4 to 15 fermions held together by a power-law potential in two dimensions

N identical fermions move in the two-dimensional continuum at zero total momentum, with H = Σpᵢ²/2m + Σv(rᵢⱼ) over all pairs and v(r) = r³. Units are ħ = m = 1. All have the same spin. Bound the bottom E of the spectrum for N = 4, 5, 8 and 15.

Bounds are rounded outwards (lower ones down, upper ones up), with each boson energy in the summary rounded up. Gaps come from the printed numbers.

Pairs. At zero total momentum H is the sum over pairs of ap² + v with a = 2/N (Hall–Post), so an even pair is above that operator's lowest even level, and an odd pair above its lowest odd one. Here every pair is odd.
Stars. H is also half the sum, over each choice of a central particle, of the others moving independently around it in ap² + v with a = 1/(N − 1) (Lévy-Leblond). They must fill its levels by Pauli's rule. Let Fₙ be the sum of the lowest n states; labels such as 1p count the levels within a partial wave. A spin state with n particles then contributes [(N − n)Fₙ + nFₙ₋₁]/2.
Upper bounds come from determinants of oscillator orbitals, the lowest being exp(−r²/2s), filled in the order x, y, xx, xy, …. With Q quanta, their internal kinetic energy is (Q + (N − 1))/2s, and their potential energy is a sum of Talmi integrals Iₖ, the means of v in the densities r²ᵏ exp(−r²/2s). As v is convex in r², any tangent α + λr² lies below it, and that solvable problem bounds E from the same side (envelope theory).

N = 4. At a = 1/2 the even and odd levels are at least 1.443 and 3.160. So E ≥ 6 × 3.160 ≥ 18.96. At a = 1/3 the lowest states are at or above 1.131 (1s) and 2.477 (1p ×2), so E ≥ 2 F₃ = 2 × 6.085 ≥ 12.17. The determinant has Q = 4 and ⟨H⟩ = 3.5/s + (25/4)I₁ − (5/2)I₂ + (9/4)I₃. At s = 0.252, I₀, I₁, … ≈ 0.47564, 1.1891, 2.0809, 3.1214, so ⟨H⟩ ≈ 13.889 + 9.253 and E ≤ 23.15. The tangent at r = 1.13 has α ≈ −0.7214 and λ ≈ 1.695, so E ≥ 6α + 7√(8λ) ≥ 21.44.

N = 5. At a = 2/5 the even and odd levels are at least 1.262 and 2.764. So E ≥ 10 × 2.764 ≥ 27.64. At a = 1/4 the lowest states are at or above 0.952 (1s), 2.084 (1p ×2) and 3.328 (1d ×2), so E ≥ 2.5 F₄ = 2.5 × 8.448 ≥ 21.12. The determinant has Q = 6 and ⟨H⟩ = 5/s + (79/8)I₁ − (19/4)I₂ + (39/8)I₃. At s = 0.228, I₀, I₁, … ≈ 0.409339, 1.02335, 1.79086, 2.68629, so ⟨H⟩ ≈ 21.930 + 14.695 and E ≤ 36.63. The tangent at r = 1.11 has α ≈ −0.6838 and λ ≈ 1.665, so E ≥ 10α + 10√(10λ) ≥ 33.96.

N = 8. At a = 1/4 the even and odd levels are at least 0.952 and 2.084. So E ≥ 28 × 2.084 ≥ 58.35. At a = 1/7 the lowest states are at or above 0.680 (1s), 1.490 (1p ×2), 2.379 (1d ×2), 2.470 (2s) and 3.326 (1f ×2), so E ≥ 4 F₇ = 4 × 14.214 ≥ 56.85. The determinant has Q = 14 and ⟨H⟩ = 10.5/s + (1807/64)I₁ − (463/16)I₂ + (1341/32)I₃ − (415/16)I₄ + (815/64)I₅. At s = 0.181, I₀, I₁, … ≈ 0.289534, 0.723834, 1.26671, 1.90006, 2.61259, 3.39637, so ⟨H⟩ ≈ 58.011 + 38.893 and E ≤ 96.91. The tangent at r = 1.08 has α ≈ −0.6299 and λ ≈ 1.620, so E ≥ 28α + 21√(16λ) ≥ 89.27.

N = 15. At a = 2/15 the even and odd levels are at least 0.652 and 1.429. So E ≥ 105 × 1.429 ≥ 150.0. At a = 1/14 the lowest states are at or above 0.449 (1s), 0.983 (1p ×2), 1.569 (1d ×2), 1.629 (2s), 2.194 (1f ×2), 2.284 (2p ×2), 2.850 (1g ×2) and 2.958 (2d ×2), so E ≥ 7.5 F₁₄ = 7.5 × 27.754 ≥ 208.1. The determinant has Q = 40 and ⟨H⟩ ≈ 27/s + 2783.4 s^(3/2). At s = 0.133, ⟨H⟩ ≈ 203.01 + 135.01 and E ≤ 338.1. The tangent at r = 1.06 has α ≈ −0.5955 and λ ≈ 1.590, so E ≥ 105α + 54√(30λ) ≥ 310.4.

Summary. The first bound puts every pair in the even level. The gap is between the best lower bound and the upper one, relative to the trial state's kinetic energy.
N | no Pauli rule | parity | stars | envelope | upper bound | gap
4 | 8.65 | 18.96 | 12.17 | 21.44 | 23.15 | 12% (envelope)
5 | 12.62 | 27.64 | 21.12 | 33.96 | 36.63 | 12% (envelope)
8 | 26.65 | 58.35 | 56.85 | 89.27 | 96.91 | 13% (envelope)
15 | 68.4 | 150.0 | 208.1 | 310.4 | 338.1 | 14% (envelope)
Subtracting the energy of a Gaussian state of as many bosons proves that antisymmetry costs at least 21.44 − 8.70 = 12.74 for N = 4, 33.96 − 12.68 = 21.28 for N = 5, 89.27 − 26.78 = 62.49 for N = 8 and 310.4 − 68.9 = 241.5 for N = 15.